Orientation of ²⁴Mg⁸⁰Se in 10 kV/cm

Treat ²⁴Mg⁸⁰Se as a rigid linear rotor with B = 5.242 GHz. A static field of 10 kV/cm acts on its dipole of 7.28 D (B3LYP/def2-TZVPPD). The coupling is 0.5034 GHz per D·kV/cm. In units of B, rounded, with constants dropped and nuclear spin ignored,

H = J² − 6.99 cos θ,

where θ is the angle between axis and field. The angular momentum J has projection M = 0 on the field. Bound the lowest energy E in this sector, and its ⟨cos θ⟩. All claims are about this model, not about experiment.

Bounds, including derived ones and the tabulated min U and max U, are rounded outwards (lower ones down, upper ones up). Slacks come from the printed numbers.

Put c = cos θ and write the state's θ dependence as f(c). Then H takes f to −(1 − c²)f″ + 2cf′ + (−6.99c)f. Dropping the derivatives gives E ≥ −6.99, from c = 1. The field-free state f = 1 has ⟨c⟩ = 0 and ⟨c²⟩ = 1/3, so E ≤ 0.000.

For f = exp(∫W dc) the local energy is

U = −6.99c + 2cW − (1 − c²)(W′ + W²),

and Barta's inequalities put E between its least and greatest values on [−1, 1]. The least is concave in W, so finding a good polynomial W is a convex problem.

W = 1.6 gives U = −2.56 − 3.79c + 2.56c², with minimum −3.963 at c = 0.74.

W = 1.9635 − 0.372c gives U ≈ −3.48333 − 1.60216c + 2.60095c² − 1.46084c³ + 0.13838c⁴, with minima −3.8085 at c = 0.52 and −3.8070 at c = 1.

W = 2.0984 − 0.6585c + 0.168c² gives U ≈ −3.744783 − 0.365607c + 1.289098c² − 1.870337c³ + 1.110461c⁴ − 0.221256c⁵ + 0.028224c⁶, with minima −3.78075 at c = 0.26 and −3.78066 at c = 0.86.

In the table, Ritz's upper bound uses a polynomial f of one degree more than W. Degree 25 gives E ≤ −3.77284619, which is 3.77 below the field-free state's energy. Slack is the distance from min U up to that bound, relative to 3.77. The moments are those of the dual optimum, an uncertified distribution on the lowest points of U.

degree of W | min U | slack | max U | Ritz | ⟨c⟩ | ⟨c²⟩ | time
0 | −3.97 | 5.2% | 3.8 | −3.15 | 0.736 | 0.541 | 40 ms
1 | −3.809 | 0.96% | 2.4 | −3.719 | 0.729 | 0.588 | 60 ms
2 | −3.7808 | 0.21% | 1.2 | −3.7709 | 0.730 | 0.594 | 70 ms
3 | −3.7755 | 0.070% | 0.3 | −3.772815 | 0.730 | 0.595 | 100 ms
5 | −3.77326 | 0.011% | −1.1 | −3.77284619 | 0.730 | 0.596 | 200 ms
7 | −3.772940 | 0.0025% | −2.2 | −3.77284619 | 0.730 | 0.596 | 300 ms
10 | −3.772860 | 0.00037% | −3.23 | −3.77284619 | 0.730 | 0.596 | 600 ms

The state of degree 25 has ⟨c⟩ = 0.730 and ⟨c²⟩ = 0.596. Altogether −3.772860 ≤ E ≤ −3.77284619, or about −19.78 GHz for ²⁴Mg⁸⁰Se. Barta's lower bound is closer than Ritz's upper one at degree 0 and 1. The constant W = 6.99/2 would make U flat, and the bound exact, if the cos²θ coupling were W² ≈ 12.2 in place of 0.

E is concave in the coupling x = 6.99 of cos θ, with slope −⟨cos θ⟩. Lower bounds on either side (each from its own W), with the Ritz bound at x (rounded up), therefore enclose the slope. W of degree 0 gives E ≥ −1.88 at x = 3.99 and E ≥ −6.25 at 9.99, so (−1.88 + 3.77)/3 ≤ ⟨cos θ⟩ ≤ (−3.77 + 6.25)/3, or 0.63 ≤ ⟨cos θ⟩ ≤ 0.83. W of degree 1 gives E ≥ −1.74 at x = 3.99 and E ≥ −6.07 at 9.99, so (−1.74 + 3.77)/3 ≤ ⟨cos θ⟩ ≤ (−3.77 + 6.07)/3, or 0.676 ≤ ⟨cos θ⟩ ≤ 0.767. W of degree 10 gives E ≥ −3.750958 at x = 6.96 and E ≥ −3.79478 at 7.02, so (−3.750958 + 3.772846)/0.03 ≤ ⟨cos θ⟩ ≤ (−3.772846 + 3.79478)/0.03, or 0.7296 ≤ ⟨cos θ⟩ ≤ 0.7312. The mean dipole of ²⁴Mg⁸⁰Se along the field is between 5.311 and 5.324 D.

Gaps and ratios use the printed bounds unless stated. Intermediate decimals and uncertified values are each rounded from full precision. The final lower bound is the table's at degree 10.